Spectral gap of a quantum graph with nine vertices and 15 wires

The wires are AB, AI, BD, CF, EG of length 1; AD, BC, BG, CG, CH, DE, DH, EF, FG, FH of length 2. The Hamiltonian is −d²/dx², with ψ continuous and outgoing slopes that add up to zero at each vertex, so λ₁ = 0. Bound the gap λ₂. How far does it rise when two vertices are merged?

Bounds are rounded outwards (lower ones down, upper ones up). Percentages and ratios come from the printed bounds.

Cutting AI disconnects the graph, so rearrangement compares it only with an interval of the same length 25 (Nicaise): λ₂ ≥ π²/625 ≥ 0.0157.

From above, take ψ linear on each wire, with A = 10, B = 5, C = −4, D = 5, E = −2, F = −5, G = −3, H = −3, I = 12.

wire | ℓ | ∫ψ′² | ∫ψ | ∫ψ²
AB | 1 | 25 | 15/2 | 175/3
AD | 2 | 25/2 | 15 | 350/3
AI | 1 | 4 | 11 | 364/3
BC | 2 | 81/2 | 1 | 14
BD | 1 | 0 | 5 | 25
BG | 2 | 32 | 2 | 38/3
CF | 1 | 1 | −9/2 | 61/3
CG | 2 | 1/2 | −7 | 74/3
CH | 2 | 1/2 | −7 | 74/3
DE | 2 | 49/2 | 3 | 38/3
DH | 2 | 32 | 2 | 38/3
EF | 2 | 9/2 | −7 | 26
EG | 1 | 1 | −5/2 | 19/3
FG | 2 | 2 | −8 | 98/3
FH | 2 | 2 | −8 | 98/3
all | 25 | 182 | 5/2 | 1622/3

With its mean removed, λ₂ ≤ 182/(1622/3 − (5/2)²/25) = 2184/6485 ≤ 0.3368.

On all such functions, ∫ψ′² − 0.33∫ψ² has the diagonal (2.06, 2.34, 1.73, 1.73, 1.45, 1.73, 1.73, 0.84, 0.89) and the off-diagonals −1.055 for ℓ = 1 and −0.61 for ℓ = 2. Of its pivots 2.06, 1.80, 1.52, 0.369, 0.443, −2.22, 14.1, 1.15, 0.019, one is negative, so these functions' gap exceeds 0.33. The rest of a general ψ vanishes at the vertices, adds its energy without a cross term, and costs at least π²/4. By Cauchy–Schwarz, 1/λ₂ ≤ 1/0.33 + 4/π², so λ₂ ≥ 0.2910. Dividing the wires into equal elements, the same two arguments give:

length | nodes | lower | upper | width/upper | time
1 | 19 | 0.311 | 0.322 | 3.4% | 3 ms
1/2 | 44 | 0.3125 | 0.3151 | 0.83% | 4 ms
1/4 | 94 | 0.31293 | 0.31356 | 0.20% | 10 ms
1/8 | 194 | 0.31301 | 0.31318 | 0.054% | 40 ms

On a wire of length ℓ, a solution of energy k² is fixed by its end values, which allows an exact count. The number of levels below k² is Σ⌊kℓ/π⌋ plus the number of negative Gaussian pivots of the vertex matrix with diagonal Σ cot kℓ and off-diagonals −1/sin kℓ.

Here every kℓ is below π, so only the pivots count.

k | pivots, A to I | count
0.5595 | 3.68, 3.20, 2.67, 0.563, 0.373, −13.1, 19.4, 1.97, 4.3×10⁻⁵ | 1
0.55951 | 3.68, 3.20, 2.67, 0.563, 0.372, −13.2, 19.4, 1.97, −4.4×10⁻⁵ | 2

The count alone gives 0.313040 ≤ λ₂ ≤ 0.313052, and its lower bound is 20 times the first one.

Merging is one constraint, so the new gap lies between λ₂ and λ₃. The same count gives λ₃ ≤ 0.5416, and is repeated for eight of the 36 pairs, starting where the trial ψ differs most.

merged | trial ψ at its vertices | new λ₂ ≥ | new λ₂ ≤ | change of midpoint
F with I | −5, 12 | 0.54138 | 0.54139 | +73%
A with C | 10, −4 | 0.53323 | 0.53324 | +70%
B with F | 5, −5 | 0.51147 | 0.51148 | +63%
B with H | 5, −3 | 0.36995 | 0.36996 | +18%
D with E | 5, −2 | 0.37538 | 0.37539 | +20%
A with I | 10, 12 | 0.31792 | 0.31793 | +1.6%
C with G | −4, −3 | 0.31385 | 0.31386 | +0.26%
G with H | −3, −3 | 0.31310 | 0.31311 | +0.02%

Among these, the largest rise is 73%, for F with I.